Sum-rule bounds on the π polarizability of 2-borylpyrrole

2-Borylpyrrole, C₄H₆BN, is the planar ring NH–C(BH₂)–CH–CH–CH, numbered 1 to 5 in that order, with B6 on C2. The ring atoms lie on a circle in the yz plane, with z pointing from its centre to N1 and numbers increasing from +z towards +y, and outside bonds are radial (120° angles within substituents). It has N1–C2 = 1.39, C2–C3 = 1.41, C3–C4 = 1.41, C4–C5 = 1.40, C5–N1 = 1.35, C2–B6 = 1.51, N–H = 1.01, B–H = 1.19 and C–H = 1.09 Å. Ĥ is the Coulomb Hamiltonian of 6 π electrons (36 more are frozen) in 6 orbitals: π₁² π₂² π₃² of Hartree–Fock (RHF) in cc-pVDZ, and the 3 virtual π combinations closest to the STO-3G space. Its rounded integrals define a finite-basis problem, not the continuum one. Energies are in Eh, with totals counted from E(RHF) = −234.097 Eh. The Fock levels are π₁ −0.572 (48% on N1), π₂ −0.355 (35% on C3), π₃ −0.306 (38% on C2), π₄ 0.173 (53% on B6), π₅ 0.328 (34% each on C4 and C5) and π₆ 0.403 (36% on C2). Percentages are uncertified weights of orbitals on atoms and, below, of vectors in excitations i → a of the RHF determinant (only the largest are listed).

ψ is the lowest of 175 ¹A′ states (in Cs). An excited state n, at ω above it, has strength s = |⟨n|Y|ψ⟩|², where Y sums the electrons' coordinates. Bound α_yy = 2Σs/ω, and likewise α_zz, in atomic units, from the sums m_k = Σsωᵏ, which are expectation values in ψ, and a sharp floor under ω. Bounds are rounded outwards. Widths are taken from the printed bounds; other table entries, intermediate steps and diagnostics use unrounded values.

Y takes ψ into 174 excited ¹A′ states, as 71% π₃ → π₄, 10% π₂ → π₆ and 8.0% π₂ → π₅. The lowest (50% π₃ → π₄) has ω ≥ Δ = 0.257. Both ψ and Δ come from an untimed diagonalization, and are then verified. The sums are m₀ = 5.35750, m₁ = 1.88384, m₂ = 0.737199 and m₃ = 0.329853. Putting every ω at Δ gives Unsöld's α_yy ≤ 2m₀/Δ = 10.715/0.257 ≈ 41.7. The mean is a₁ = m₁/m₀ = 0.35163, so by convexity α_yy ≥ 10.715/0.35163 ≈ 30.4. With the variance b₁² = m₂/m₀ − a₁² ≈ 0.01396, the worst case is a 2×2 matrix with elements a₁, b₁ and a* that has one level at Δ. That needs a* = 0.257 + 0.01396/(0.35163 − 0.257) ≈ 0.4045, so α_yy ≤ 10.715/(0.35163 − 0.01396/0.4045) ≈ 33.8. From m₃ the true element is a₂ ≈ 0.5928, and 10.715/(0.35163 − 0.01396/0.5928) ≈ 32.6 is a lower bound again. In general the sums through m_2k fix k Lanczos steps, and α_yy = 2m₀/(a₁ − b₁²/(a₂ − b₂²/…)). As the derivatives of 1/ω alternate in sign, this is too low when cut off after a_k (Gauss), and too high when closed by the a* that puts a pole at Δ (Radau):
k | a_k | b_k | a* | α_yy ≥ | ≤ | width/middle
1 | 0.3516 | 0.1182 | 0.4045 | 30.4 | 33.8 | 11%
2 | 0.5928 | 0.2906 | 0.7057 | 32.66 | 33.27 | 1.9%
3 | 1.007 | 0.3473 | 0.6577 | 33.05 | 33.16 | 0.33%
4 | 1.185 | 0.4905 | 0.7137 | 33.104 | 33.130 | 0.079%
5 | 1.306 | 0.6662 | 1.006 | 33.1155 | 33.1235 | 0.024%

The 5 steps take 0.8 ms. At k = 2, Gauss puts the rounded strengths 4.592 at 0.303 and 0.765 at 0.641, and Radau 2.804 at 0.257, 2.468 at 0.438 and 0.086 at 0.955. The uncertified spectrum's main lines are 1.97 at 0.258 (50% π₃ → π₄), 1.37 at 0.302 (47% π₂ → π₄) and 0.967 at 0.497 (37% π₂ → π₆). Radau's pole at Δ gives 66% of its bound, and the real level 46% of α_yy. The upper side has 24% of the unrounded slack. The oscillator strengths sum to 2m₁ = 3.77, against 6 active electrons.

Z takes ψ into 174 excited ¹A′ states, as 26% π₃ → π₅, 26% π₂ → π₄ and 18% π₂ → π₅. The lowest (50% π₃ → π₄) has ω ≥ Δ = 0.257. Here m₀ = 3.662, so α_zz ≤ 7.324/0.257 ≈ 28.5, and then:
k | a_k | b_k | a* | α_zz ≥ | ≤ | width/middle
1 | 0.4438 | 0.1064 | 0.3176 | 16.5 | 18.0 | 8.7%
2 | 0.6281 | 0.2826 | 0.5142 | 17.20 | 17.45 | 1.4%
3 | 0.8586 | 0.3725 | 0.6598 | 17.330 | 17.383 | 0.31%

By each table's last row, the difference α_yy − α_zz lies in [15.7325, 15.7935], and its sign is settled at k = 1. At a frequency ν < 0.257, 2/ω becomes 1/(ω − ν) + 1/(ω + ν). At k = 5, the ν² coefficient of α_yy lies in [373.2, 375.1], and α_yy(ν) in:
ν | k = 1 | k = 2 | k = 5
0.077 | [32.0, 36.5] | [34.7, 35.8] | [35.509, 35.533]
0.15 | [37.2, 47.8] | [42.5, 46.1] | [44.94, 45.14]
0.23 | [53.2, 138.3] | [73.9, 125.4] | [99.5, 111.8]